Casimir bounds for a Heisenberg magnet on the infinite square lattice with diagonal bonds

Site i has spin sᵢ and spin vector Sᵢ (ħ = 1), for which its name also stands. Letters name the sites of a cell, subscripts give the cell's coordinates, and H is the sum of h over all translations. Enclose the ground-state energy per cell, e₀, for
  (a) h = a₀₀·a₁₀ + a₀₀·a₀₁ + 2a₀₀·a₁₁ + 2a₀₁·a₁₀, with all spins 2
  (b) h = 2a₀₀·a₁₀ + 2a₀₀·a₀₁ + 3a₀₀·a₁₁ + 3a₀₁·a₁₀, with all spins 5/2

(a) Giving each term its own lowest eigenvalue, e₀ ≥ −36. Larger blocks can do better, and the addition of angular momenta solves some of them. Translates of a term count as the same term.

If the spins of two groups of sites add up to p ≥ q, the scalar product of their spin vectors is at least −q(p + 1). Allowing stars (a site with some of its neighbours), write h as the sum of the left sides in
  (1/2)a₁₁·(a₀₀ + a₂₀ + a₀₂ + a₂₂) ≥ −(1/2)·2·9 = −9
  (1/2)a₁₁·(a₀₀ + a₁₀ + a₂₀ + a₀₁ + a₂₁ + a₀₂ + a₁₂ + a₂₂) ≥ −(1/2)·2·17 = −17
The shared terms add up: (1/2)·2 + (1/2)·2 = 2 for a₀₀·a₁₁, a₀₁·a₁₀; (1/2)·2 = 1 for a₀₀·a₀₁, a₀₀·a₁₀. So e₀ ≥ −26.

Over all pairs of a group with total spin S, Σ Sᵢ·Sⱼ = [S(S+1) − Σ sᵢ(sᵢ+1)]/2. Allowing fully connected groups, write h as the sum of the left sides in
  (3/4)a₁₁·(a₀₀ + a₂₀ + a₀₂ + a₂₂) ≥ −(3/4)·2·9 = −27/2
  (1/2)[a₀₀·a₁₀ + a₀₀·a₀₁ + a₀₀·a₁₁ + a₁₀·a₀₁ + a₁₀·a₁₁ + a₀₁·a₁₁] ≥ (1/2)(0 − 4·6)/2 = −6
Here (3/4)·2 + 1/2 = 2 for a₀₀·a₁₁, a₀₁·a₁₀; (1/2)·2 = 1 for a₀₀·a₁₀, a₀₀·a₀₁. So e₀ ≥ −39/2 = −19.5. Allowing bipartite blocks (two groups with every bond between them) gains nothing.

For an upper bound, take the state, repeated under the translations (x, y) with y even, with
  a₀₀ᶻ = −2, a₀₁ᶻ = 2
A bond between separate factors of the state gives ⟨Sᵢᶻ⟩⟨Sⱼᶻ⟩. Two cells give e₀ ≤ [(−2)·(−2) + (−2)·2 + 2·(−2)·2 + 2·(−2)·2 + 2·2 + 2·(−2) + 2·2·(−2) + 2·2·(−2)]/2 = −16.

Hence −19.5 ≤ e₀ ≤ −16, a gap of 22% of the trial energy's depth below the spectrum's mean (at 0).

(b) Term by term, e₀ ≥ −175/2.

Allowing stars, write h as the sum of the left sides in
  (1/2)a₁₁·(a₀₀ + a₂₀ + a₀₂ + a₂₂) ≥ −(1/2)·(5/2)·11 = −55/4
  a₁₁·(a₀₀ + a₁₀ + a₂₀ + a₀₁ + a₂₁ + a₀₂ + a₁₂ + a₂₂) ≥ −(5/2)·21 = −105/2
Here (1/2)·2 + 1·2 = 3 for a₀₀·a₁₁, a₀₁·a₁₀; 1·2 = 2 for a₀₀·a₀₁, a₀₀·a₁₀. So e₀ ≥ −265/4 = −66.25.

Allowing fully connected groups, write h as the sum of the left sides in
  a₁₁·(a₀₀ + a₂₀ + a₀₂ + a₂₂) ≥ −(5/2)·11 = −55/2
  a₀₀·a₁₀ + a₀₀·a₀₁ + a₀₀·a₁₁ + a₁₀·a₀₁ + a₁₀·a₁₁ + a₀₁·a₁₁ ≥ (0 − 4·(35/4))/2 = −35/2
Here 1·2 + 1 = 3 for a₀₀·a₁₁, a₀₁·a₁₀; 1·2 = 2 for a₀₀·a₁₀, a₀₀·a₀₁. So e₀ ≥ −45. Allowing bipartite blocks gains nothing.

For an upper bound, take the state, repeated under the translations (x, y) with y even, with
  a₀₀ᶻ = −5/2, a₀₁ᶻ = 5/2
Two cells give e₀ ≤ [2·(−5/2)·(−5/2) + 2·(−5/2)·(5/2) + 3·(−5/2)·(5/2) + 3·(−5/2)·(5/2) + 2·(5/2)·(5/2) + 2·(5/2)·(−5/2) + 3·(5/2)·(−5/2) + 3·(5/2)·(−5/2)]/2 = −75/2 = −37.5.

Hence −45 ≤ e₀ ≤ −37.5, a gap of 20% of the trial energy's depth below the spectrum's mean (at 0).